Raising a lower bound one Pauli string at a time: 12 electrons in 10 orbitals of methoxyamine with its H4–C–O–N dihedral at 150°

Methoxyamine (CH₅NO, SMILES CON), turned about its C–O bond so that the dihedral H4–C–O–N is 150° (from 180°). Bond lengths in Å: C–O 1.41; C–H4, C–H5, C–H6 1.09. We keep 12 electrons in 10 delocalized RHF/6-31G orbitals, named by their main parts, and freeze the other 14. Filled in the mean field: 1 = σ(C–O) + sp(O), 2 = sp(O) − σ(C–H6) − σ(C–H4) − σ(C–H5), 3 = σ(C–H6) − σ(C–H4) − σ(C–H5) + p(O), 4 = σ(C–O) − sp(O) − σ(C–H4) + σ(C–H5), 5 = σ(C–O) − sp(O) + σ(C–H4) − σ(C–H5), 6 = σ(C–H6) − p(O). Empty: 7 = σ*(C–O), 8 = σ*(C–H6) + σ*(C–H5) + σ*(C–H4), 9 = σ*(C–H6) − σ*(C–H5), 10 = σ*(C–H6) − σ*(C–H4).

We keep only the states in which each of the orbital pairs (1, 7), (2, 8), (4, 10) and (5, 9) holds one up and one down electron. Orbitals 3 and 6 stay full. Each electron is then a qubit, which is 0 in the first orbital of its pair and 1 in the second. Qubits 1, 2, 3 and 4 are the pairs' up electrons, and 5, 6, 7 and 8 their down electrons. Leaving out states can only raise the energy, so a lower bound for these qubits is not one for the whole active space. In Pauli strings, with rounded coefficients in millihartree and without its constant or any very small terms, H is defined as the average of this sum and its image under the exchange of qubits 1 ↔ 5, 2 ↔ 6, 3 ↔ 7 and 4 ↔ 8:
312 X1 − 1468 Z1 − 92 X2 − 1140 Z2 + 26 X3 − 1024 Z3 + 50 X4 − 1026 Z4 − 51 X1X2 − 9 X1Z2 − 23 Y1Y2 + 22 Z1X2 − 15 Z1Z2 + 18 X1X3 − 53 X1Z3 − 4 Y1Y3 + 29 Z1Z3 + 2 X1X4 − 61 X1Z4 + 4 Y1Y4 − 11 Z1X4 + 36 Z1Z4 + 92 X1X5 − 59 X1Z5 + 33 Z1Z5 − 13 X1X6 − 27 X1Z6 + 38 Z1X6 + 20 Z1Z6 + 3 X1X7 − 48 X1Z7 − 10 Z1X7 + 29 Z1Z7 + 19 X1X8 − 55 X1Z8 − 6 Z1X8 + 38 Z1Z8 − 7 X2X3 + 8 X2Z3 + 14 Y2Y3 − 2 Z2X3 − 26 Z2Z3 − 2 X2X4 + 9 X2Z4 + 28 Y2Y4 − 11 Z2X4 − 32 Z2Z4 + 69 X2X6 − 13 X2Z6 + 15 Z2Z6 − 51 X2X7 + 13 X2Z7 + 25 Z2Z7 − 71 X2X8 + 15 X2Z8 + 10 Z2X8 + 36 Z2Z8 + 4 X3X4 − 13 X3Z4 + 6 Y3Y4 − 14 Z3X4 + 4 Z3Z4 + 52 X3X7 + 12 X3Z7 + 33 Z3Z7 + 39 X3X8 − 12 X3Z8 − 11 Z3X8 + 45 Z3Z8 + 59 X4X8 − 7 X4Z8 + 42 Z4Z8

E₀ is the lowest eigenvalue of this H. Its energy is linear in the moments, the expectation values of Pauli strings. As H is real, we can take the state to be real, so that strings with an odd number of Y's have moment zero. We also average the state over the exchange, so that a string and its image have the same moment. Minimizing ⟨H⟩ over all values of the moments that meet a chosen set of necessary conditions is a semidefinite program, and gives a lower bound (the moment or sum-of-squares hierarchy, or bootstrap).

The conditions that we impose are:
- Box bounds: every moment is within ±1.
- The square O†O has ⟨O†O⟩ ≥ 0 for every real combination O of the operators in a chosen basis, so that their moment matrix ⟨A†B⟩ is positive semidefinite. The basis can hold 1 and any string on one or two qubits, times i if it has an odd number of Y's. Products follow from X² = Y² = Z² = 1, XY = iZ, YZ = iX and ZX = iY. A moment enters the program when it first appears in H or in a condition, so a larger basis can bring new unknowns. So we test a candidate on the known part of its matrix, leaving out the operators whose products with it are new moments.

This H is small enough to diagonalize, so we do that first. To make a trial state, we take the main kets of the exact lowest state, and optimize and round their amplitudes. This trial state, which we don't normalize, gives an upper bound. Its kets give the qubits in order, with Z = 1 on 0 and Z = −1 on 1.
ψ = 500|00000000⟩ − 17|10001000⟩ − 16|00010001⟩ − 15|01000100⟩ − 14|00100010⟩ + 9|00010100⟩ + 9|01000001⟩ + 6|00100100⟩ + 6|01000010⟩ − 5|00010010⟩ − 5|00100001⟩ + 3|11000000⟩ + 3|01010000⟩ + 3|00001100⟩ + 3|00000101⟩ − 2|10100000⟩ + 2|01100000⟩ − 2|00011000⟩ − 2|00001010⟩ + 2|00000110⟩ − 2|10000001⟩ + |00110000⟩ + |00000011⟩
Its energy is U ≈ −4357.521, and its correlation energy, counted from its first ket, is 11.5. By the gap we mean U minus the lower bound, and by a gain or loss a rise or fall of the lower bound. We also use E₀ to judge our progress and decide when to stop.

We start with these operators in the basis:
Basis: 1, X1, iY1, Z1, X2, iY2, Z2, X3, iY3, Z3, X4, iY4, Z4, X5, iY5, Z5, X6, iY6, Z6, X7, iY7, Z7, X8, iY8, Z8
The bound is then −4360.64.

At each step we look for single operators or small groups that would rule out the current minimizer, and shortlist them, mainly by cheap estimates that use ψ. We try each candidate by solving again, and keep the one that raises the bound most per operator. Those that we show or work through are picked afterwards: the winner, and a sample that favours large gains and violations. Choices are made before rounding, and ties or very near ties are broken arbitrarily. Gains, losses and computed bounds follow from the rounded gaps, so a very small gain or loss shows as zero. Moments, matrix entries, weights and other diagnostics are each rounded from unrounded values, so they can disagree in the last digits, or show as zero when small. Numbers are computed in floating point unless they are called proved. Proved bounds are rounded outwards, and the windows between them come from the printed numbers, as do percentages. By the minimizer we mean the optimal moments, taken near their analytic centre if they aren't unique.

If a square averages to −v at the minimizer, forcing it up to zero should raise the bound by about kv²/2, where k is its stiffness. A new operator often gains more than that, since it allows other squares too. One extra solve gives the stiffness of every square: 1/k = gᵀ(∇²Φ)⁻¹g, where g is the gradient of that average with respect to the independent moments, and Φ = −μ Σ log det is the interior-point solver's barrier, summed over the blocks and scalar inequalities, at the central path's point with μ = gap/200.

Step 1. The gap is 3.12. We try 30 candidates, and show 13.
(a) The minimizer has ⟨Z2Z4⟩ = 0.9999 (0.994 in ψ) and ⟨Y4Y8⟩ = 0.093 (0.064 in ψ; coefficient 0 in ⟨H⟩). For O = Z2 − Z4 − 0.1 iX4Y8,
⟨O†O⟩ = 2.01 − 2⟨Z2Z4⟩ − 0.2⟨Y4Y8⟩ = 2.0100 − 1.9998 − 0.0186 = −0.0084, against 0.0087 in ψ.
Adding iX4Y8 would bring in 6 new moments, and give the enlarged matrix the lowest eigenvalue −0.013, whose eigenvector's square has stiffness 7800, which suggests a gain of 0.66. It gains 0.90.
(b) The minimizer has ⟨Z2Z8⟩ = 0.9792 (0.995 in ψ), ⟨Z2⟩ = 0.9954, ⟨Z4⟩ = 0.9941 and ⟨Y2Y8⟩ = −0.047. For O = iY2 + 0.53 X2 − 0.47 iY2Z8 + 0.05 iY8,
⟨O†O⟩ = 1.5043 − 1.06⟨Z2⟩ − 0.94⟨Z4⟩ + 0.1⟨Y2Y8⟩ + 0.4982⟨Z2Z8⟩ = 1.5043 − 1.0551 − 0.9345 − 0.0047 + 0.4878 = −0.0022, against 0.0024 in ψ.
Adding iY2Z8 would bring in 6 new moments, and give eigenvalue −0.0030 and stiffness 260000, so we expect 1.2. It gains 1.01.
Gains from other candidates: iX2Y4 and iY2X4 → 0.83; iZ2Y4 → 0.81; X2Z8 → 0.98; iZ2Y8 → 1.01; Z2Z8 → 0.88; iY4Z6 → 1.01; Z4X6 → 0.98; iZ4Y6 → 1.01; Z4Z6 → 0.88; iY4X8 → 0.90; Z6X8 → 0.81.
We keep iY2Z8.

Step 2. The gap is 2.112. We try 29 candidates, and show 7.
(a) The minimizer has ⟨Z4Z8⟩ = 0.981 (0.998 in ψ), ⟨Z4⟩ = 0.9952, ⟨X4X8⟩ = −0.084 and ⟨Y4Y8⟩ = 0.085. For O = Z4 + Z8 + 0.2 iX4Y8 − 2,
⟨O†O⟩ = 6.04 + 2⟨Z4Z8⟩ − 0.4⟨Y4Y8⟩ − 8⟨Z4⟩ + 0.4⟨X4X8⟩ = 6.040 + 1.962 − 0.034 − 7.962 − 0.034 = −0.028, against 0.0092 in ψ.
Adding iX4Y8 would bring in 6 new moments, and give eigenvalue −0.011 and stiffness 9200, so we expect 0.56. It gains 0.527.
(b) The minimizer has ⟨Z1Z2⟩ = 1.0000 (0.995 in ψ) and ⟨Y1Y5⟩ = 0.079. For O = Z1 − Z2 + 0.1 iX1Y5,
⟨O†O⟩ = 2.01 − 2⟨Z1Z2⟩ − 0.2⟨Y1Y5⟩ = 2.0100 − 2.0000 − 0.0158 = −0.0058, against 0.0068 in ψ.
Adding iX1Y5 would bring in 7 new moments, and give eigenvalue −0.010 and stiffness 10000, so we expect 0.50. It gains 0.519.
Gains from other candidates: X1X5 → 0.374; X1Z5 → 0.393; iY1X5 → 0.519; iY4X8 → 0.527; Z4Z8 → 0.181.
We keep iX4Y8.

Step 3. The gap is 1.585. We try 30 candidates, and show 7.
The off-diagonal moments that lower the minimizer's energy most, relative to ψ, are ⟨X1X5⟩ = −0.079 (−0.068 in ψ; coefficient 92 in ⟨H⟩, counting every term with this moment), ⟨X3X7⟩ = −0.071 (−0.056 in ψ; coefficient 52 in ⟨H⟩) and ⟨X2X6⟩ = −0.069 (−0.059 in ψ; coefficient 69 in ⟨H⟩).
The minimizer has ⟨Z1Z5⟩ = 0.987 (1.000 in ψ), ⟨X1X5⟩ = −0.079 (−0.068 in ψ; coefficient 92 in ⟨H⟩) and ⟨Z1⟩ = 0.9967. For O = Z1 + Z5 − 0.2 X1X5 − 2,
⟨O†O⟩ = 6.04 + 2⟨Z1Z5⟩ − 8⟨Z1⟩ + 0.8⟨X1X5⟩ = 6.040 + 1.974 − 7.974 − 0.063 = −0.023, against 0.0048 in ψ.
Adding X1X5 would bring in 6 new moments, and give eigenvalue −0.0041 and stiffness 95000, so we expect 0.80. It gains 0.372.
Other candidates:
add | lowest eigenvector of the enlarged matrix | eigenvalue −v | eigenvector's square in ψ | k | kv²/2 | gain
iX1Y5 | 0.6 Z1 + 0.6 Z5 + 0.1 iX1Y5 − 0.2 + … | −0.0092 | 0.0022 | 13000 | 0.55 | 0.506
iY1X5 | 0.6 Z1 + 0.6 Z5 + 0.1 iY1X5 − 0.2 + … | −0.0092 | 0.0022 | 13000 | 0.55 | 0.506
Z1Z5 | 0.5 Z1 + 0.5 Z5 − 0.5 Z1Z5 − 0.5 | −0.0066 | 0.0046 | 28000 | 0.61 | 0.189
Z1Z6 | 0.5 Z1 + 0.5 Z6 − 0.5 Z1Z6 − 0.5 | −0.0070 | <0.00001 | 36000 | 0.88 | 0.228
Z2Z5 | 0.5 Z2 + 0.5 Z5 − 0.5 Z2Z5 − 0.5 | −0.0070 | <0.00001 | 36000 | 0.88 | 0.228
iZ2Y6 | 0.8 iY6 + 0.4 X6 − 0.4 iZ2Y6 + 0.06 X2 + … | −0.0037 | 0.00038 | 81000 | 0.55 | 0.262
We keep iX1Y5.

The dual solution is a certificate: it writes ⟨H⟩ as the bound plus nonnegative terms, such as weighted squares. A term's slack is its value in ψ, so the slacks add up to the gap and show where the bound, or ψ, falls short. In a tight certificate, an operator's square can therefore have a large weight only if the operator nearly annihilates ψ. A certificate's split into squares isn't unique, so squares that we quote in different places can come from different splits.

Step 4. The gap is 1.079. We try 30 candidates, and show 6.
Terms with most slack, taking at most one from each block: the square of iY5 + X5 − 0.75 Z7 + 2.39 + … with weight 53 has 0.37.
Off the diagonal, the energy is lowered most by ⟨X3X7⟩ = −0.071 (−0.056 in ψ; coefficient 52 in ⟨H⟩), ⟨X2X6⟩ = −0.067 (−0.059 in ψ; coefficient 69 in ⟨H⟩) and ⟨X3X8⟩ = −0.028 (−0.020 in ψ; coefficient 39 in ⟨H⟩).
add | eigenvector | −v | in ψ | k | kv²/2 | gain
iX2Y3, iY2X3 | 0.5 Z3 − 0.5 Z2 + 0.5 iX2Y3 − 0.5 iY2X3 + … | −0.0046 | 0.0016 | 30000 | 0.32 | 0.226
iY3X7 | 0.6 Z3 + 0.6 Z7 + 0.09 iY3X7 − 0.3 + … | −0.0070 | 0.0026 | 15000 | 0.37 | 0.384
iY3Z7 | 0.8 iY3 + 0.4 X3 − 0.4 iY3Z7 + 0.06 X7 + … | −0.0037 | 0.00035 | 83000 | 0.57 | 0.465
Z3X7 | 0.8 X7 + 0.4 iY7 − 0.4 Z3X7 − 0.06 iY3 + … | −0.0037 | 0.00037 | 83000 | 0.57 | 0.464
Z3X7, iZ3Y7 | 0.5 X7 + 0.5 iY7 − 0.5 Z3X7 − 0.5 iZ3Y7 + … | −0.012 | 0.0002 | 9000 | 0.65 | 0.471
iZ3Y7 | 0.8 iY7 + 0.4 X7 − 0.4 iZ3Y7 + 0.06 X3 + … | −0.0037 | 0.00035 | 83000 | 0.57 | 0.465
We keep iY3Z7. The new certificate has iY3Z7 in the square of iY3 + 0.92 X3 + 0.1 X7 − 0.08 iY3Z7 − 0.07 Z3 + …, with weight 411, and its cross terms with iY3Z7 supply 4.6 of the coefficient 12 of ⟨X3Z7⟩ in ⟨H⟩.

Step 5. The gap is 0.614. We try 29 candidates, and show 7.
Terms with most slack: the square of Z4 − 0.93 Z6 − 0.75 iY8 + 0.74 Z7 + … with weight 23 has 0.22.
Off the diagonal, the energy is lowered most by ⟨X2X6⟩ = −0.065 (−0.059 in ψ; coefficient 69 in ⟨H⟩), ⟨X3X8⟩ = −0.027 (−0.020 in ψ; coefficient 39 in ⟨H⟩) and ⟨X2X7⟩ = 0.028 (0.023 in ψ; coefficient −51 in ⟨H⟩).
add | eigenvector | −v | in ψ | k | kv²/2 | gain
X1X5 | 0.7 iX1Y5 + 0.7 X1X5 − 0.08 iX4Y8 − 0.05 X5 + … | −0.0055 | 0.0056 | 210 | 0.003 | 0.013
X2Z3, X2Z7 | 0.6 X2 + 0.6 iY2 − 0.4 X2Z7 + 0.4 X2Z3 + … | −0.0020 | 0.00034 | 88000 | 0.18 | 0.091
iY2Z3, iY2Z7 | 0.6 X2 + 0.5 iY2Z3 − 0.4 iY2Z7 + 0.4 iY2 + … | −0.0022 | 0.00056 | 82000 | 0.20 | 0.094
Y2Y6 | 0.5 Z2 + 0.5 Z6 − 0.4 Z4 + 0.07 Y2Y6 + … | −0.0052 | 0.00074 | 37000 | 0.50 | 0.183
Z2Z6 | 0.5 Z2 + 0.5 Z6 − 0.5 Z2Z6 − 0.5 | −0.0059 | 0.0036 | 6200 | 0.11 | 0.033
Z2Z7 | 0.5 Z2 + 0.5 Z7 − 0.5 Z2Z7 − 0.5 | −0.0036 | 0.00057 | 12000 | 0.078 | 0.051
Y3Y6 | 0.6 Z3 − 0.5 Z7 + 0.5 Z6 − 0.03 Y3Y6 + … | −0.00089 | 0.0015 | 240000 | 0.10 | 0.041
We keep Y2Y6.

Step 6. The gap is 0.431. We try 30 candidates, and show 6.
Off the diagonal, the energy is lowered most by ⟨X3X8⟩ = −0.026 (−0.020 in ψ; coefficient 39 in ⟨H⟩), ⟨X4X8⟩ = −0.067 (−0.063 in ψ; coefficient 59 in ⟨H⟩), ⟨X2X7⟩ = 0.027 (0.023 in ψ; coefficient −51 in ⟨H⟩) and ⟨X1Z4⟩ = 0.0028 (0.0000 in ψ; coefficient −61 in ⟨H⟩).
add | eigenvector | −v | in ψ | k | kv²/2 | gain
iX2Y6 | 0.6 iX2Y6 − 0.6 Y2Y6 − 0.4 Z3 − 0.4 Z7 + … | −0.0082 | 0.0029 | 16 | 0.001 | 0.005
iY2X6 | 0.6 iY2X6 − 0.6 Y2Y6 − 0.4 Z7 − 0.4 Z3 + … | −0.0082 | 0.0029 | 16 | 0.001 | 0.005
iZ2Y6, X2Z7 | 0.5 iY6 − 0.5 iZ2Y6 − 0.5 X2Z7 + 0.4 X2 + … | −0.0057 | 0.0016 | 40 | 0.001 | 0.054
iX3Y8 | 0.5 Z3 + 0.5 Z8 − 0.4 Z7 + 0.03 iX3Y8 + … | −0.00069 | 0.00095 | 240000 | 0.057 | 0.063
iY3X8 | 0.5 Z8 + 0.5 Z3 − 0.4 Z2 + 0.03 iY3X8 + … | −0.00071 | 0.00093 | 240000 | 0.060 | 0.065
iX4Y7 | 0.5 Z4 + 0.5 Z7 − 0.4 Z6 + 0.03 iX4Y7 + … | −0.00073 | 0.00088 | 240000 | 0.064 | 0.068
We keep iX4Y7.

Step 7. The gap is 0.363. We try 30 candidates, and show 9.
add | eigenvector | −v | in ψ | k | kv²/2 | gain
iZ1Y2, iY2Z5 | 0.6 X2 + 0.5 iY2 + 0.4 iZ1Y2 − 0.4 iY2Z5 + … | −0.00050 | 0.00011 | 270000 | 0.034 | 0.017
iY2Z3 | 0.5 X6 + 0.5 iY6 + 0.5 iY2Z3 + 0.3 X2 + … | −0.0067 | 0.0012 | 34 | 0.001 | 0.002
iX2Y6 | 0.6 iX2Y6 − 0.6 Y2Y6 − 0.4 Z3 − 0.4 Z7 + … | −0.0079 | 0.0029 | 16 | <0.001 | 0.003
iY2X6 | 0.6 iY2X6 − 0.6 Y2Y6 − 0.4 Z7 − 0.4 Z3 + … | −0.0079 | 0.0029 | 16 | <0.001 | 0.003
iY2X7 | 0.5 Z7 + 0.5 Z2 − 0.03 iY2X7 − 0.5 + … | −0.00064 | 0.00070 | 160000 | 0.033 | 0.040
Y2Y7 | 0.5 Z2 + 0.5 Z7 − 0.03 Y2Y7 − 0.5 + … | −0.00062 | 0.00059 | 160000 | 0.031 | 0.017
iY2Z7 | 0.5 X6 + 0.5 iY6 + 0.5 iY2Z7 − 0.3 iY2 + … | −0.0064 | 0.0010 | 36 | 0.001 | 0.037
X3Z6, iY3Z6 | 0.5 iY3 − 0.5 iY3Z6 + 0.5 X3 − 0.5 X3Z6 + … | −0.0018 | 0.00002 | 2200 | 0.004 | 0.005
Y3Y6 | 0.6 Z6 + 0.5 Z3 − 0.4 Z7 − 0.03 Y3Y6 + … | −0.00074 | 0.00049 | 170000 | 0.047 | 0.024
We keep iY2X7.

Step 8. The gap is 0.323. We try 30 candidates, and show 9.
Terms with most slack: the square of X5 + iY5 − 0.38 Z5 + 1.08 + … with weight 302 has 0.14.
(a) The minimizer has ⟨Y1Y4X5X8⟩ = 0.117 (0.00 in ψ; coefficient 0 in ⟨H⟩), ⟨Z1⟩ = 0.9974 and ⟨Y1Y5⟩ = 0.069. For O = X1X5 + iX1Y5 + 0.1 Z1 − 0.1 iX4Y8,
⟨O†O⟩ = 2.02 − 2⟨Z1⟩ − 0.2⟨Y1Y5⟩ − 0.2⟨Y1Y4X5X8⟩ = 2.0200 − 1.9948 − 0.0138 − 0.0234 = −0.0120, against 0.011 in ψ.
Adding X1X5 would bring in 7 new moments, and give eigenvalue −0.0086 and stiffness 140, so we expect 0.005. It gains 0.021.
(b) For O = iX1Y5 − Y1Y5 − 0.1 iX4Y8,
⟨O†O⟩ = 2.01 − 2⟨Z1⟩ − 0.2⟨Y1Y4X5X8⟩ = 2.0100 − 1.9948 − 0.0234 = −0.0082, against 0.014 in ψ.
Adding Y1Y5 would bring in 7 new moments, and give eigenvalue −0.0086 and stiffness 140, so we expect 0.005. It gains 0.021.
Gains from other candidates: iY2X6 → 0.001; iY2X8 → 0.015; Z3X5 and iZ3Y5 → 0.012; iX3Y7 → 0.021; iY3X7 → 0.021; iY4X6 → 0.019; Z4Z7 → 0.009.
We keep X1X5.

Step 9. The gap is 0.302. We try 30 candidates, and show 7.
Off the diagonal, the energy is lowered most by ⟨X4X8⟩ = −0.0666 (−0.0633 in ψ; coefficient 59 in ⟨H⟩), ⟨X1Z4⟩ = 0.0030 (0.0000 in ψ; coefficient −61 in ⟨H⟩), ⟨X1Z8⟩ = 0.0030 (0.0000 in ψ; coefficient −55 in ⟨H⟩) and ⟨X1Z5⟩ = 0.0028 (0.0000 in ψ; coefficient −59 in ⟨H⟩).
add | eigenvector | −v | in ψ | k | kv²/2 | gain
Z1X2, X2Z5 | 0.6 iY2 + 0.6 X2 + 0.4 Z1X2 − 0.4 X2Z5 + … | −0.00033 | 0.000084 | 350000 | 0.019 | 0.013
iX2Y6 | 0.5 iX2Y6 − 0.5 Y2Y6 − 0.4 Z7 − 0.4 Z3 + … | −0.012 | 0.0030 | 12 | 0.001 | 0.002
iY2X6 | 0.5 iY2X6 − 0.5 Y2Y6 − 0.4 Z7 − 0.4 Z3 + … | −0.012 | 0.0030 | 12 | 0.001 | 0.002
Z3Z5 | 0.5 Z5 + 0.5 Z3 − 0.5 Z3Z5 − 0.5 | −0.00075 | <0.000001 | 45000 | 0.013 | 0.009
iX3Y7 | 0.5 Z7 + 0.2 Z2 + 0.03 iX3Y7 − 0.8 + … | −0.00029 | 0.00020 | 110000 | 0.005 | 0.024
iX4Y6 | 0.6 Z5 − 0.6 Z4 − 0.3 Z6 + 0.03 iX4Y6 + … | −0.00056 | 0.00034 | 95000 | 0.015 | 0.021
iY4X6 | 0.6 Z4 − 0.6 Z5 + 0.3 Z8 − 0.03 iY4X6 + … | −0.00050 | 0.00026 | 170000 | 0.021 | 0.021
We keep iX3Y7.

In tables, O combines the new operators, and perhaps some already in the basis, so that its square has a negative average at the minimizer.

Steps 10 to 14, showing only what we keep:
step | gap | add | O | ⟨O†O⟩ | in ψ | gain
10 | 0.278 | Z4Z8 | Z4 + Z8 − Z4Z8 + 0.1 iX4Y8 − 1 | −0.0049 | 0.00083 | 0.029
11 | 0.249 | iY5X7 | (no short one found with round coefficients and a sizeable violation) | – | – | 0.025
12 | 0.224 | iY2X8 | (no short one found with round coefficients and a sizeable violation) | – | – | 0.016
13 | 0.208 | Z4Z7 | Z4 + Z7 − Z4Z7 + 0.05 iX4Y7 − 1 | −0.0025 | 0.00011 | 0.016
14 | 0.192 | iX4Y5 | (no short one found with round coefficients and a sizeable violation) | – | – | 0.013

With 14 operators added, the bound is −4357.700 and the gap is 0.179. We stop here, because little is left to gain in this way.

A cheaper search takes the candidate with the highest score per operator at each step, without trying the others. Let −v be the lowest eigenvalue that the candidate's block would have at the minimizer, and s the average in ψ of that eigenvector's square. From the same start, each score picks up to 13 operators, and stops sooner if it finds no candidate that fits. These are its picks, and the gap after each:
By the violation v: iX4Y8 → 2.222; iX1Y5 → 1.694; Z2Z6 → 1.345; Z3Z7 → 1.044; iX2Y6 → 0.832; iX3Y7 → 0.626; X1X5 → 0.604; X3X7 → 0.598; iY2X8 → 0.369; Z4Z7 → 0.312; Z1Z7 → 0.304; Z4Z8 → 0.287; X4X7 → 0.251.
By the relative violation v/(v + s): Z1Z6 → 2.838; Z1Z7 → 2.838; X1Z5 → 2.540; Z1Z4 → 2.509; Z4Z7 → 1.946; Z1Z8 → 1.866; iZ3Y7 → 1.511; X4X7 → 1.460; Z3X7 → 1.455; X4Z8 → 0.666; iZ2Y6 → 0.355; Y1Y8 → 0.354; iZ3Y8 → 0.353.
By their product v²/(v + s): iX4Y8 → 2.222; Z1Z6 → 1.956; Z3Z6 → 1.448; Z1Z7 → 1.444; Z2Z6 → 1.352; iX1Y5 → 1.035; Y1Y5 → 1.011; iX3Y7 → 0.749; iY2X6 → 0.613; Y3Y7 → 0.584; Z4Z8 → 0.477; Z4Z6 → 0.416; Z3Z7 → 0.392.
By the estimate kv²/2, capped at gap × v/(v + s): Z2Z8 → 2.239; X1Z5 → 1.843; Z3Z7 → 1.609; X3X7 → 1.385; iZ4Y8 → 1.158; iX2Y6 → 0.932; iX2Y8 → 0.752; Z4Z5 → 0.633; iY3X7 → 0.464; iY2X7 → 0.354; X5Z7 and iY5Z7 → 0.297; Z4Z7 → 0.235.
The search above left 0.192 after 13 operators.

The sum-of-squares certificate for the conditions that we chose, rounded to rational numbers and verified in exact arithmetic, proves E₀ ≥ −4357.700. These are some of its main squares:
weight | operator | slack
454 | iY2 + 0.97 X2 − 0.14 X8 − 0.11 + … | 0.025
345 | X1 + 0.99 iY1 + 0.19 X7 + 0.38 + … | 0.041
330 | iY3 + 0.96 X3 − 0.2 X5 − 0.2 iY5 + … | 0.016
314 | X8 + iY8 + 0.09 X4 − 0.06 + … | 0.023
206 | iY5 + X5 − 0.3 Z5 + 0.62 + … | 0.025
66 | iY6 + 0.98 X6 + 0.57 iY4 + 0.54 X4 + … | 0.006
To see why iY2 and X2 go together, note that iY2|00000000⟩ = −X2|00000000⟩. So this ket of ψ is annihilated by iY2 + X2. Its square averages to 0.006 in ψ, against 1.0 for iY2 alone.
Note that X1|00000000⟩ = −iY1|00000000⟩. So this ket of ψ is annihilated by X1 + iY1. Its square averages to 0.005 in ψ, against 1.0 for X1 alone.
Note that iY3|00000000⟩ = −X3|00000000⟩. So this ket of ψ is annihilated by iY3 + X3. Its square averages to 0.004 in ψ, against 1.0 for iY3 alone.

With the trial state, we have proved −4357.700 ≤ E₀ ≤ −4357.520, a window of 0.180, or 1.6% of ψ's correlation energy. Our earlier diagonalization gave E₀ ≈ −4357.628, so the lower bound is off by 0.072 and the upper by 0.108.